A donor with 25 nuclei, in a field

An electron spin 1/2 has H = 200 Sᶻ + Σ A S·I (model values, MHz) with 1 × ²⁰⁹Bi (I = 9/2, A = 20), 12 × ²⁹Si (I = 1/2, A = 10) and 12 × ²⁹Si (I = 1/2, A = 3). Bound the lowest energy E at M = Sᶻ + Σ Iᶻ = −7, 0 and 9.

Bounds are rounded outwards (lower ones down, upper ones up), and the pieces' minima and the coefficients in Hψ/ψ are rounded down. Gains and percentages come from the printed bounds.

A star of bonds has no sign problem, so by Perron–Frobenius each group's total spin K is maximal in the lowest state, K = (9/2, 6, 6). Give each a piece A S·K + βSᶻ − μm, with m = Sᶻ + Kᶻ. These sum to H − μM if Σβ = 200 + 2μ, and then E ≥ μM + the sum of their minima. Their lower Breit–Rabi levels are −A/4 − μm − ½√(A²(K+½)² + 2Aβm + β²), or AK/2 ± β/2 − μm in the stretched states m = ±(K+½). With μ = 0, β = (121, 60, 19) gives E ≥ −109.883 − 62.553 − 19.245 = −191.681 at every M.

Barta's bound is E ≥ min Hψ/ψ for any ψ > 0, with the off-diagonal elements made negative. View a group as 2K qubits with n up, and take ψ = Π zⁿ. To the diagonal energy, flip-flops add −Σ|A|z(2K − n)/2 with the electron up, and −Σ|A|n/(2z) with it down.

M = −7. The basis state Sᶻ = −1/2, Kᶻ = (9/2, −5, −6) gives E ≤ −(200 + 20×9/2 − 10×5 − 3×6)/2 = −111. With μ = −5.4 the minima are:
  A = 20, β = 77.2, at m = 1: −5 + 5.4 − ½√(100² + 3088 + 77.2²) ≥ −68.607
  A = 10, β = 92, at m = −5/2: −2.5 − 13.5 − ½√(65² − 4600 + 92²) ≥ −60.970
  A = 3, β = 20, at m = −13/2 (stretched): 9 − 10 − 35.1 ≥ −36.100
So E ≥ −68.607 − 60.970 − 36.100 + 37.8 = −127.877. With z = (1.8, 0.53, 0.12), Hψ/ψ is at least:
  electron up, Σn = 9: −179.96 + 28n₁ + 7.65n₂ + 1.68n₃, least at (0, 0, 9): −164.84
  electron down, Σn = 10: −16 − 15.556n₁ − 14.434n₂ − 14n₃, least at (9, 1, 0): −170.438
So E ≥ −170.438 by Barta. Diagonalizing 120 states certifies [−124.115, −124.114], with ⟨Kᶻ⟩ ≈ (2.05, −2.78, −5.88).

M = 0. The basis state Sᶻ = −1/2, Kᶻ = (9/2, 2, −6) gives E ≤ −(200 + 20×9/2 + 10×2 − 3×6)/2 = −146. With μ = −4 the minima are:
  A = 20, β = 59, at m = 4: −5 + 16 − ½√(100² + 9440 + 59²) ≥ −64.699
  A = 10, β = 108, at m = 3/2: −2.5 + 6 − ½√(65² + 3240 + 108²) ≥ −65.654
  A = 3, β = 25, at m = −13/2 (stretched): 9 − 12.5 − 26 ≥ −29.500
So E ≥ −64.699 − 65.654 − 29.500 = −159.853. With z = (2, 2, 1), Hψ/ψ is at least:
  electron up, Σn = 16: −302 + 30n₁ + 15n₂ + 3n₃, least at (0, 4, 12): −206
  electron down, Σn = 17: −16 − 15n₁ − 7.5n₂ − 3n₃, least at (9, 8, 0): −211
So E ≥ −211 by Barta. Diagonalizing 210 states certifies [−155.508, −155.507], with ⟨Kᶻ⟩ ≈ (3.81, 2.50, −5.85).

M = 9. The basis state Sᶻ = −1/2, Kᶻ = (9/2, 6, −1) gives E ≤ −(200 + 20×9/2 + 10×6 − 3×1)/2 = −173.5. With μ = −1.5 the minima are:
  A = 20, β = 93, at m = 4: −5 + 6 − ½√(100² + 14880 + 93²) ≥ −90.555
  A = 10, β = 45, at m = 11/2: −2.5 + 8.25 − ½√(65² + 4950 + 45²) ≥ −47.166
  A = 3, β = 59, at m = −3/2: −0.75 − 2.25 − ½√(19.5² − 531 + 59²) ≥ −31.855
So E ≥ −90.555 − 47.166 − 31.855 − 13.5 = −183.076. With z = (3.85, 8.7, 31.3), Hψ/ψ is at least:
  electron up, Σn = 25: −1415.9 + 48.5n₁ + 48.5n₂ + 48.45n₃, least at (9, 4, 12): −204
  electron down, Σn = 26: −16 − 12.598n₁ − 5.575n₂ − 1.548n₃, least at (9, 12, 5): −204.022
So E ≥ −204.022 by Barta. Diagonalizing 81 states certifies [−177.584, −177.583], with ⟨Kᶻ⟩ ≈ (4.45, 5.91, −0.87).

Each bound's distance from the upper end of E's enclosure, relative to that end's gain below the basis state. The last two bounds optimize a log ψ that is quadratic in the n's:
M | gain | pieces | Barta | quadratic, lower | quadratic, upper
−7 | 13.114 | 29% | 353% | −125.34 (9.3%) | −124.094 (0.15%)
0 | 9.507 | 46% | 584% | −157.90 (25%) | −155.472 (0.37%)
9 | 4.083 | 135% | 648% | −180.29 (66%) | −177.561 (0.54%)